¹²⁵Sm in the d5/2–g7/2 shell model with a Gaussian force

¹²⁵Sm is modelled as twelve protons and 13 neutrons outside an inert ¹⁰⁰Sn core, in the finite basis of the orbits 1d5/2 and 0g7/2 at ε = 0 and 0.2 MeV. They interact only through the force v exp(−r₁₂²/(0.6 b)²), for oscillator orbitals of length b, with v = −60, −60, 12 and 12 MeV in triplet-even, singlet-even, triplet-odd and singlet-odd states. Bound the ground-state energy E, the lowest of 137 levels.

After allowing for any numerical error, bounds are rounded outwards (lower ones down, upper ones up). Gaps come from the printed numbers.

Diagonal elements of the interaction V, in MeV:
d5/2–d5/2, J = 0…5: −1.09, −0.58, −0.27, −0.41, −0.13, −0.80
d5/2–g7/2, J = 1…6: −1.23, −0.51, −0.36, −0.33, −0.17, −0.47 (T = 0) and 0.12, 0.02, 0.03, −0.10, 0.01, −0.39 (T = 1)
g7/2–g7/2, J = 0…7: −1.12, −0.64, −0.31, −0.36, −0.15, −0.39, −0.07, −0.89
Between J = 0 pairs in d5/2, g7/2, V ≈ [−1.09, −0.56; −0.56, −1.12].

Average over all determinants of protons (d5/2)⁶ (g7/2)⁶, neutrons (d5/2)⁶ (g7/2)⁷. Pair counts times means of the unrounded V, isospin 0 then 1, are 21·(−0.6417) + 45·(−0.2391) for d5/2–d5/2, 39·(−0.4104) + 117·(−0.1094) for d5/2–g7/2 and 23.625·(−0.6118) + 54.375·(−0.1757) for g7/2–g7/2. With Σε = 2.6, this centroid gives E ≤ −74.44.

H is the sum over 300 pairs of V + (ε₁ + ε₂)/24, whose lowest eigenvalues, with their (J, T), are at least −1.656 (0, 1), −1.444 (1, 0), −0.871 (7, 0) and −0.811 (5, 0). So E ≥ 300·(−1.656) ≥ −496.80. By Sasaki's bound one pair state holds at most (25 − 1)/2 = 12 pairs, so filling the multiplets gives E ≥ 36·(−1.656) + 36·(−1.444) + 180·(−0.871) + 48·(−0.811) ≥ −307.31.

Minimizing ⟨H⟩ over two-body density matrices that obey necessary conditions gives a lower bound. Coupled to good angular momentum, the matrix has 43 entries, with ⟨T²⟩ ≥ 3/4. D, Q and G require ⟨O†O⟩ ≥ 0 for O = aa, a†a† and a†a, and T1 and T2 require ⟨O†O + OO†⟩ ≥ 0 for a†a†a† and a†a†a, in blocks labelled by the rank and isospin of O. Where a row's optimum clearly violates a block not yet imposed, one is named.
conditions | blocks, largest size | E ≥ | gap | violated eigenvalue | time
D | 14, 3 | −496.58 | 25178% | G(1, 0): −24 | 20 ms
DQ | 28, 3 | −77.96 | 111% | G(1, 0): −0.13 | 30 ms
DG | 30, 4 | −78.50 | 143% | Q(2, 0): −0.16 | 40 ms
DQG | 44, 4 | −76.86 | 45% | T2(7/2, 1/2): −0.069 | 50 ms
+T1 | 63, 17 | −76.86 | 45% | T2(7/2, 1/2): −0.069 | 0.1 s
+T2 | 84, 49 | −76.71 | 36% | – | 1 s
From above, Hartree–Fock (0.2 s) gives −75.30 and diagonalization (137 states, 0.2 s) gives −76.11. So −76.71 ≤ E ≤ −76.11 MeV, with the lower bound from the +T2 row, whose own certificate isn't printed. Gaps to that upper bound are shares of 1.67 MeV, the trial state's gain below the centroid.

In the trial state, the DQG certificate's squares make up its gap of 0.75 MeV (G 53%, Q 47%). Of its 16 G blocks, this matters most. Listed, from unrounded values, are the lowest eigenvalue at the DQ optimum, the MeV lost if the block is dropped, its squares' value in the trial state, and the main transitions in its leading square.
block | eigenvalue | loss | value | transitions
(5, 0) | −0.13 | 0.098 | 0.32 | 59% g7/2→d5/2, 20% d5/2→g7/2, 14% g7/2→g7/2

The orbits' occupations (uncertified), and the number of pairs in the fullest J = 0 isotriplet, with I the total spin:
optimum | d5/2 | g7/2 | pairs | ⟨I²⟩
DQ | 11.01 | 13.99 | 5.34 | −40.4
DQG | 11.40 | 13.60 | 3.78 | 24.8
+T1 | 11.40 | 13.60 | 3.78 | 24.8
+T2 | 11.36 | 13.64 | 3.62 | 7.8
Hartree–Fock | 11.97 | 13.03 | 2.99 | 24.7
diagonalization | 11.60 | 13.40 | 3.20 | 15.8

The lowest level of each of these spins, with the same H, has these two lower bounds and upper bound:
I | DQG | +T2 | E ≤
1/2 | −76.78 | −76.66 | −74.32
3/2 | −76.81 | −76.69 | −74.51
5/2 | −76.83 | −76.71 | −75.69
7/2 | −76.84 | −76.66 | −76.11
9/2 | −76.86 | −76.58 | −75.06
11/2 | −76.76 | −76.43 | −74.90
13/2 | −76.50 | −76.24 | −74.72
These figures can't order I = 1/2, 3/2, 5/2, 9/2, 11/2 or 13/2 against I = 7/2.